An undecomino in the magnetic field B = 2

· ■ ■ · ·
· ■ ■ ■ ■
· ■ ■ ■ ·
■ ■ · · ·

These unit squares have the origin at the picture's lower left corner. Bound the lowest eigenvalue λ₁ of the continuum (−i∇ − A)², with curl A = B and hard walls.

Bounds, including that on |A|, are rounded outwards (lower ones down, upper ones up). Percentages come from the printed bounds.

The flux is 2×11/2π = 3.50 quanta. Take A = B(0.1x − 0.6y + 1.1, 0.4x − 0.1y − 0.6).

hull corner | A/B | squared
(3, 4) | (−1, 0.2) | 1.04
(1, 4) | (−1.2, −0.6) | 1.8
(0, 1) | (0.5, −0.7) | 0.74
(0, 0) | (1.1, −0.6) | 1.57
(2, 0) | (1.3, 0.2) | 1.73
(4, 1) | (0.9, 0.9) | 1.62
(5, 2) | (0.4, 1.2) | 1.6
(5, 3) | (−0.2, 1.1) | 1.25

So |A| ≤ 1.35B, and by the triangle inequality no √λₙ moves faster than 1.35 per unit of B. If the bound so carried for level n exceeds Ritz value n − 1, Lehmann–Goerisch restores tight lower bounds below n. Each step thus spends at least one level. At B = 0, where Lehmann–Goerisch starts the chain from Liu's bound on a higher level, 2.6547 ≤ λ₁ ≤ 2.6549. Each row carries one bound to the next field, checks it against the Ritz value below it, and encloses λ₁ there.

at the old B | new B | carried bound | Ritz | λ₁
λ₃₄ ≥ 48.80 | 0.02 | (√48.80 − 0.027)² ≥ 48.42 | λ₃₃ ≤ 46.62 | 2.654 to 2.655
λ₃₁ ≥ 45.31 | 0.04 | (√45.31 − 0.027)² ≥ 44.94 | λ₃₀ ≤ 44.31 | 2.654 to 2.656
λ₂₉ ≥ 43.19 | 0.06 | (√43.19 − 0.027)² ≥ 42.83 | λ₂₈ ≤ 41.91 | 2.655 to 2.656
λ₂₇ ≥ 41.22 | 0.08 | (√41.22 − 0.027)² ≥ 40.87 | λ₂₆ ≤ 39.83 | 2.655 to 2.656
λ₂₆ ≥ 39.48 | 0.12 | (√39.48 − 0.054)² ≥ 38.80 | λ₂₅ ≤ 38.01 | 2.656 to 2.657
λ₂₄ ≥ 36.94 | 0.16 | (√36.94 − 0.054)² ≥ 36.28 | λ₂₃ ≤ 35.67 | 2.657 to 2.658
λ₂₃ ≥ 35.37 | 0.26 | (√35.37 − 0.135)² ≥ 33.78 | λ₂₂ ≤ 33.19 | 2.662 to 2.663
λ₂₂ ≥ 32.96 | 0.3 | (√32.96 − 0.054)² ≥ 32.34 | λ₂₁ ≤ 31.90 | 2.665 to 2.666
λ₂₀ ≥ 30.82 | 0.34 | (√30.82 − 0.054)² ≥ 30.22 | λ₁₉ ≤ 29.88 | 2.668 to 2.669
λ₁₉ ≥ 29.60 | 0.38 | (√29.60 − 0.054)² ≥ 29.01 | λ₁₈ ≤ 28.76 | 2.671 to 2.672
λ₁₈ ≥ 28.48 | 0.46 | (√28.48 − 0.108)² ≥ 27.33 | λ₁₇ ≤ 26.94 | 2.679 to 2.680
λ₁₇ ≥ 26.74 | 0.52 | (√26.74 − 0.081)² ≥ 25.90 | λ₁₆ ≤ 25.74 | 2.686 to 2.687
λ₁₆ ≥ 25.51 | 0.58 | (√25.51 − 0.081)² ≥ 24.69 | λ₁₅ ≤ 24.38 | 2.694 to 2.695
λ₁₅ ≥ 24.28 | 0.66 | (√24.28 − 0.108)² ≥ 23.22 | λ₁₄ ≤ 22.98 | 2.706 to 2.707
λ₁₄ ≥ 22.76 | 0.8 | (√22.76 − 0.189)² ≥ 20.99 | λ₁₃ ≤ 20.70 | 2.730 to 2.731
λ₁₃ ≥ 20.65 | 0.86 | (√20.65 − 0.081)² ≥ 19.92 | λ₁₂ ≤ 19.81 | 2.741 to 2.743
λ₁₂ ≥ 19.67 | 0.96 | (√19.67 − 0.135)² ≥ 18.49 | λ₁₁ ≤ 18.40 | 2.763 to 2.764
λ₁₁ ≥ 18.33 | 1.06 | (√18.33 − 0.135)² ≥ 17.19 | λ₁₀ ≤ 16.94 | 2.786 to 2.788
λ₁₀ ≥ 16.89 | 1.22 | (√16.89 − 0.216)² ≥ 15.16 | λ₉ ≤ 14.90 | 2.829 to 2.830
λ₈ ≥ 14.57 | 1.4 | (√14.57 − 0.243)² ≥ 12.77 | λ₇ ≤ 12.70 | 2.883 to 2.885
λ₇ ≥ 12.62 | 1.54 | (√12.62 − 0.189)² ≥ 11.31 | λ₆ ≤ 11.12 | 2.931 to 2.932
λ₆ ≥ 11.05 | 1.64 | (√11.05 − 0.135)² ≥ 10.17 | λ₅ ≤ 10.06 | 2.967 to 2.968
λ₅ ≥ 9.990 | 1.7 | (√9.990 − 0.081)² ≥ 9.484 | λ₄ ≤ 9.323 | 2.990 to 2.991
λ₄ ≥ 9.239 | 1.98 | (√9.239 − 0.378)² ≥ 7.083 | λ₃ ≤ 6.984 | 3.107 to 3.108
λ₃ ≥ 6.941 | 2 | (√6.941 − 0.027)² ≥ 6.799 | λ₂ ≤ 5.040 | 3.11606 to 3.11645

After 25 steps with 1666 quintic functions (16 s), 3.11606 ≤ λ₁ ≤ 3.11645, a width of 0.084% of the magnetic shift, which is about 3.11645 − 2.6547 = 0.46175. Also 5.037 ≤ λ₂ ≤ 5.040. The Landau bound λ₁ ≥ B reaches 64% of λ₁, and the diamagnetic bound, which is the field-free 2.6547, reaches 85%. Uncertified, the field-free state has the position covariance C ≈ [0.287, −0.045; −0.045, 0.271], so its shift B² det C/tr C ≈ 0.543 in the best linear gauge is 1.18 times the true one.